Five strictly correlated electrons in a power-law cloud

In continuous three-dimensional space, five electrons have a density ρ ∝ (1 + r²/4)⁻⁴. Pairs at distance d repel with w = exp(−d/5)/d. V is the least mean repulsion of any plan, a joint distribution of the 5 positions with density ρ.

Bounds on V are rounded outwards (lower ones down, upper ones up), and percentages come from the printed numbers.

A first bound uses only ∫r²ρ = 5·4 = 20. As Σ_{i<j} d² = 5Σ|r_i|² − |Σr_i|², the mean d² of the 10 pairs is at most (1/2)·20 = 10, and since w is falling and convex in d², V is at least 10 times w at that d²: V ≥ 1.68.

Upper bounds. The mean number N(r) within r is 1, 2, … at r = 0.900, 1.28, 1.70, 2.33. Cut ρ into 2000 thin shells of equal weight, deal them into 400 equally likely configurations, optimize each one's angles and rotate it at random. Placing electrons at N(r) = t, 1 + t, 2 + t, … for 0 < t < 1 gives V ≤ 2.54185, the zigzag t, 2 − t, 2 + t, 4 − t, 4 + t gives 2.49696, and annealing the deal gives 2.48940 (8 s).

Lower bounds. Suppose w ≥ g = u(r) + u(r′) + Σ_{l≤L} K_l(r, r′) P_l(cos θ) at all radii and mutual angles θ, where each kernel K_l is positive semidefinite. Summed over all pairs and self-pairs, its term is a sum of squared multipole moments, which average at least those of ρ (zero for l > 0). So V ≥ 4∫ρu + ½∬ρρK₀ − ½Σ∫ρK_l(r, r). A semidefinite program finds g in 18 radial splines, and interval arithmetic checks it everywhere, lowering it slightly where needed. Gaps to the best plan are relative to its repulsion:
L | unknowns | V ≥ | gap | time | g at r = r′ = 1.5
0 | 171 | 1.89409 | 24% | 5 s | 0.183
1 | 342 | 2.48551 | 0.16% | 10 s | 0.300 + 0.152 cos θ
2 | 513 | 2.48894 | 0.018% | 11 s | 0.313 + 0.170 cos θ + 0.021 P₂
3 | 684 | no gain | 0.018% | 11 s | 0.313 + 0.170 cos θ + 0.021 P₂
4 | 855 | no gain | 0.018% | 14 s | 0.313 + 0.169 cos θ + 0.020 P₂
Terms of g under 0.0005 in size are left out.

So 2.48894 ≤ V ≤ 2.48940. What follows is uncertified.

The bound's derivative approximates the Kantorovich potential v = δV/δρ; a trap −v would balance the repulsion. The last three columns are averages over the best plan, for an electron at r and for the count within r:
r | N(r) | ρ | v − v(3.8) | outward force | distance to nearest neighbour | count's variance
0.48 | 0.21 | 0.40 | 1.43 | 0.46 | 1.7 | 0.16
0.72 | 0.59 | 0.31 | 1.30 | 0.59 | 1.5 | 0.24
0.93 | 1.08 | 0.23 | 1.17 | 0.63 | 1.6 | 0.47
1.1 | 1.52 | 0.18 | 1.07 | 0.64 | 1.8 | 0.33
1.3 | 2.05 | 0.12 | 0.940 | 0.62 | 1.7 | 0.57
1.5 | 2.56 | 0.085 | 0.819 | 0.58 | 1.8 | 0.56
1.7 | 3.01 | 0.058 | 0.707 | 0.54 | 1.9 | 0.35
1.9 | 3.39 | 0.039 | 0.603 | 0.49 | 2.0 | 0.38
2.3 | 3.97 | 0.017 | 0.424 | 0.41 | 2.3 | 0.13
2.8 | 4.41 | 0.0066 | 0.245 | 0.31 | 2.6 | 0.24
3.8 | 4.79 | 0.0011 | 0 | 0.19 | 3.6 | 0.16

How closely the rounded series for g follow w at r = r′ = 1.5:
θ | w | L = 1 | L = 2
15° | 2.361 | 0.447 | 0.496
30° | 1.103 | 0.432 | 0.473
45° | 0.692 | 0.407 | 0.438
60° | 0.494 | 0.376 | 0.395
75° | 0.380 | 0.339 | 0.349
90° | 0.308 | 0.300 | 0.303
105° | 0.261 | 0.261 | 0.261
120° | 0.229 | 0.224 | 0.225
150° | 0.193 | 0.168 | 0.179
180° | 0.183 | 0.148 | 0.164

Each program's dual is a relaxed pair distribution. In any plan 5 + 2⟨Σ_{i<j} P_l(cos θ)⟩ is a mean square, but these distributions need to keep it nonnegative only for l ≤ L:
l | L = 1 | L = 2 | plan
1 | 0.3 | 0.3 | 0.3
2 | −1.4 | 0.5 | 0.6
3 | 9 | 7 | 8
4 | 8 | 8 | 7
5 | 1.0 | 1.0 | 2.6
6 | 6 | 7 | 6

Some of the plan's configurations, as radii and angles from the outermost, with their repulsion before rounding:
2.9 at 0°, 1.7 at 120°, 1.5 at 111°, 1.5 at 110°, 0.37 at 19°: repulsion 2.51
3.1 at 0°, 2.0 at 138°, 1.4 at 105°, 1.2 at 98°, 0.55 at 50°: repulsion 2.50
2.4 at 0°, 2.4 at 133°, 1.7 at 113°, 0.88 at 89°, 0.67 at 81°: repulsion 2.53
2.5 at 0°, 2.4 at 142°, 1.6 at 109°, 0.83 at 86°, 0.77 at 83°: repulsion 2.52
2.3 at 0°, 2.1 at 122°, 2.0 at 121°, 0.86 at 90°, 0.66 at 83°: repulsion 2.53